Pairing of 38 active electrons in levels of a periodic 6×6 tight-binding lattice: quasi-spin bounds

Above three frozen levels, the model keeps four levels at ε = 0, 1, 2, 3 (in model units), with room for Ω = 4, 10, 4, 4 time-reversed pairs. All 38 electrons are paired (seniority 0). With p_j pairs in level j, and S₊ = Σ S_j₊ creating a pair in any state,
H = 2 p₂ + 4 p₃ + 6 p₄ − G S₊S₋, G = 0.4.
Bound the lowest energy E in this sector.

Bounds are rounded outwards (lower ones down, upper ones up), and the terms that go into them to the safe side. Gaps come from the printed numbers, unless stated otherwise.

The levels are quasi-spins 2, 5, 2, 2, with S_j₊S_j₋ = p_j(Ω_j − p_j + 1). The Fermi sea p = (4, 10, 4, 1) gives E ≤ 42 − 0.4·(4·1 + 10·1 + 4·1 + 1·4) = 33.2. The total quasi-spin is ≤ 11, so its Casimir gives S₊S₋ ≤ 19·4 = 76 and E ≥ 42 − 0.4·76 = 11.6. The state φ that attains 76 fills each level to 19/22, and has energy (19/22)·60 − 30.4 ≤ 21.42.

Cauchy–Schwarz. Here the hole ordering S₊S₋ = S₋S₊ + 16 does better. With weights w = 0.14, 0.4, 0.21, 0.25 of sum 1, S₋S₊ ≤ Σ S_j₋S_j₊/w_j, so H ≥ Σ f_j(p_j) − 6.4 with convex f_j:
f₁ = −(0.4/0.14)(p + 1)(4 − p), increments −5.71, 0, 5.71, 11.43
f₂ = 2 p − (0.4/0.4)(p + 1)(10 − p), increments −6.00, −4.00, −2.00, 0, …, 12.00
f₃ = 4 p − (0.4/0.21)(p + 1)(4 − p), increments 0.19, 4.00, 7.81, 11.62
f₄ = 6 p − (0.4/0.25)(p + 1)(4 − p), increments 2.80, 6.00, 9.20, 12.40
The 19 smallest increments end at 11.43 (next: 11.62) and give p = (4, 9, 3, 3), so E ≥ 0 + 8 + 4.38 + 11.6 − 6.4 ≥ 17.58.

Schur complement. The state φ draws 19 of 22 places without replacement, so its energy variance is (19·3/21)·[248/22 − (60/22)²] ≤ 10.409. Orthogonal to φ the quasi-spin is ≤ 10, so S₊S₋ ≤ 18·3 and H ≥ 42 − 0.4·54 = 20.4. With φ's energy rounded down, the lower root of (21.418 − E)(20.4 − E) = 10.409 gives E ≥ 17.64.

Two-level pieces. Write H as a sum of three pieces, each with one step of the spectrum and a share of G, so that E is at least the sum of their minima. With q pairs above level k, a piece is tridiagonal in q, for two quasi-spins that Perron–Frobenius makes maximal.
k | piece | quasi-spins | q | lowest ≥
1 | 2 q − 0.068 S₊S₋ | 2, 9 | 15 to 18 | 25.334
2 | 2 q − 0.168 S₊S₋ | 7, 4 | 5 to 8 | 0.317
3 | 2 q − 0.164 S₊S₋ | 9, 2 | 1 to 4 | −6.140
Piece 1 has diagonal (25.648, 28.328, 31.28, 34.504) and off-diagonal −0.068·(√192, √204, √108). Shifted by −25.334, its pivots are 0.314, 0.167, 0.283, 7.4 > 0.
Piece 2 has diagonal (4.288, 4.608, 5.6, 7.264) and off-diagonal −0.168·(√252, √364, √288). Shifted by −0.317, its pivots are 3.97, 2.50, 1.17, 0.020 > 0.
Piece 3 has diagonal (−1.608, −2.56, −2.856, −2.496) and off-diagonal −0.164·(√108, √204, √192). Shifted by 6.140, its pivots are 4.53, 2.94, 1.42, 3.4×10⁻⁵ > 0.
Summing all three, E ≥ 19.51.

Barta. No off-diagonal element of H is positive, so E is at least the least local energy Hψ/ψ of any ψ > 0. With the amplitude Π x_j^p_j on each placement of the 19 pairs, Hψ/ψ = Σ 2ε_j p_j − G[19 + (Σ p_j/x_j)(Σ (Ω_j − p_j) x_j)]. For x = 1, 0.833, 0.667, 0.5, the five lowest of the 20 fillings p and the highest are
(4, 10, 1, 4): 48 − 0.4·(19 + 25.5041·2.001) ≥ 19.986
(1, 10, 4, 4): 60 − 0.4·(19 + 27.0019·3) ≥ 19.997
(4, 10, 4, 1): 42 − 0.4·(19 + 24.0019·1.5) ≥ 19.998
(4, 7, 4, 4): 54 − 0.4·(19 + 26.4004·2.499) ≥ 20.010
(2, 9, 4, 4): 58 − 0.4·(19 + 26.8014·2.833) ≥ 20.028
(3, 10, 4, 2): 48 − 0.4·(19 + 25.0019·2) ≥ 20.398
So E ≥ 19.986.

The projected BCS state (S₁₊ + 0.83 S₂₊ + 0.66 S₃₊ + 0.5 S₄₊)¹⁹|0⟩/19! has a squared norm of about 0.0393, the t¹⁹ coefficient of (1 + t)⁴ (1 + 0.6889 t)¹⁰ (1 + 0.4356 t)⁴ (1 + 0.25 t)⁴. It has ⟨p⟩ ≈ 3.70, 8.95, 3.36, 2.98 and, from unrounded values, Σ 2ε_j⟨p_j⟩ ≤ 49.23497 and ⟨S₊S₋⟩ ≥ 72.68553, so E ≤ 49.23497 − 0.4·72.68553 ≤ 20.1608. Barta's least and greatest local energies Hψ/ψ for a converged ψ > 0 (20 components, 20 ms) give 20.1602 ≤ E ≤ 20.1603, with ⟨p⟩ ≈ 3.71, 8.95, 3.36, 2.98. That upper bound is a gain of 13.0397 on the sea, of which this projected state misses 0.0038%.

The column G = 0.4 gives the gap from each lower bound above to 20.1603, as a share of that gain. The other two use their own gains, and retuned, unrounded bounds.
method | G = 0.1 | G = 0.4 | G = 1.6 | time
Casimir | 812% | 66% | 12% | <1 ms
Cauchy–Schwarz | 8.3% | 20% | 11% | 40 ms
Schur | 640% | 19% | 0.13% | <1 ms
two-level pieces | 84% | 5.0% | 0.24% | 20 ms
Barta | 48% | 1.3% | 0.043% | 10 ms